Local energies of the spin-1 Heisenberg chain with single-ion anisotropy and a field along z

Each site n ∈ ℤ has a spin Sₙ of length 1 (ħ = 1), and

H = Σₙ [Sₙ·Sₙ₊₁ + 0.25 (Sᶻₙ)² − Sᶻₙ].

Bound the ground-state energy per site, e, by Barta's inequality with Jastrow functions.

Bounds are rounded outwards (lower ones down, upper ones and ⟨H⟩ up), but values after ≈ are rounded to the nearest. Gaps come from the printed bounds.

Turning S₁, S₃, … by π about z leaves no positive off-diagonal element. The ground state is then nonnegative, so for any ψ > 0, e is an average of the local energy Hψ/ψ per site over configurations, and at least its minimum. For spins of length s and z component m, put ψ = φ Π √binomial(2s, s + m). A step from m to m ± 1 then contributes s ∓ m in place of a square root. In patterns, +, 0 and − are m = 1, 0 and −1.

For φ = 1 the local energy is 0.25 on the repeated pattern +, −1 on 0, 2.25 on −, −1.375 on +0, −2.75 on +−, −1.75 on ++− and −2.0625 on +0+−, and a search of all patterns finds nothing lower than −2.75.

For φ = Πₙ u^((Sᶻₙ)²), lowering Sᶻₙ and raising Sᶻₙ₊₁ multiplies φ by u^(−2Sᶻₙ + 2Sᶻₙ₊₁ + 2) (with the values before the move).

pattern | local energy | at u = 4/3
+ | 0.25 | 0.2500
0 | −u² | −1.7778
− | 2.25 | 2.2500
+0 | −1.375 | −1.3750
+− | −0.75 − 2u⁻² | −1.8750
+0+− | −1.0625 − u⁻² | −1.6250

Each piece of the local energy depends on at most two consecutive spins, so a configuration is a path through overlapping words, and the lowest is a cycle. The table shows a few, including the lowest from a search of them all, the pattern +−, so e ≥ −1.875. In units of 1/72, the pieces that depend on a word's last spin and on none later add up to 18 on ++, −72 on +0, −63 on +−, −126 on 0+, −128 on 00, 18 on 0−, −207 on −+, −72 on −0, 162 on −−. With V equal to 0 on +, 0 on 0, −72 on −, adding V(word without its first spin) − V(word without its last) brings each to −135 or more.

For φ = Πₙ u^(SᶻₙSᶻₙ₊₁), lowering Sᶻₙ and raising Sᶻₙ₊₁ multiplies φ by u^(−Sᶻₙ₋₁ + Sᶻₙ − Sᶻₙ₊₁ + Sᶻₙ₊₂ − 1).

pattern | local energy | at u = 7/10
+ | 0.25 | 0.2500
0 | −u⁻¹ | −1.4286
− | 2.25 | 2.2500
+0 | −0.375 − u | −1.0750
+− | −0.75 − 2u³ | −1.4360
+000 | −0.9375 − 0.25u⁻² | −1.4477
++−0+0− | −27/28 − (2/7)u⁻¹ | −1.3724

With words of four spins, the search finds no cycle below the pattern +000, so e ≥ −1135/784 ≈ −1.4477.

A matrix-product state of bond dimension 32 gives e ≤ −1.309. Each row below optimizes one factor for every product of z components of its type, but for the conserved total, whose factor affects only ⟨H⟩ and is tuned for that. The factors printed above were simplified, so a row of the same type can do better. A gap is the distance to −1.309 as a fraction of that bound's depth below the infinite-temperature energy of 1/6.

products | factors | e ≥ | gap | some lowest patterns | ⟨H⟩ in ψ | time without ⟨H⟩
one site | 1 | −1.839 | 36% | 0, +− | −0.880 | 0.01 s
pairs, distance ≤ 1 | 2 | −1.425 | 7.9% | +−, +000, ++−0+0− | −1.218 | 0.01 s
pairs, distance ≤ 2 | 3 | −1.418 | 7.4% | +−, +000, ++0−++−0 | −1.236 | 0.01 s
pairs, distance ≤ 3 | 4 | −1.403 | 6.4% | ++0−0, ++−+−, +0000 | −1.249 | 0.05 s
pairs, distance ≤ 4 | 5 | −1.390 | 5.5% | +00000, ++0−+−0, ++−++−− | not computed | 0.4 s
degree ≤ 4, distance ≤ 2 | 13 | −1.376 | 4.5% | +000+−, +0000+−, +000+−+− | −1.247 | 0.2 s
degree ≤ 4, distance ≤ 3 | 26 | −1.357 | 3.3% | +++−−, ++00−, ++0−0 | −1.267 | 0.7 s

So local energies and that state give −1.357 ≤ e ≤ −1.309. The lower bound comes from the optimized factors of the row “degree ≤ 4, distance ≤ 3”, by a separate certificate that is not printed. For comparison, locally translation-invariant density matrices on five spins give e ≥ −1.357 (0.3 s).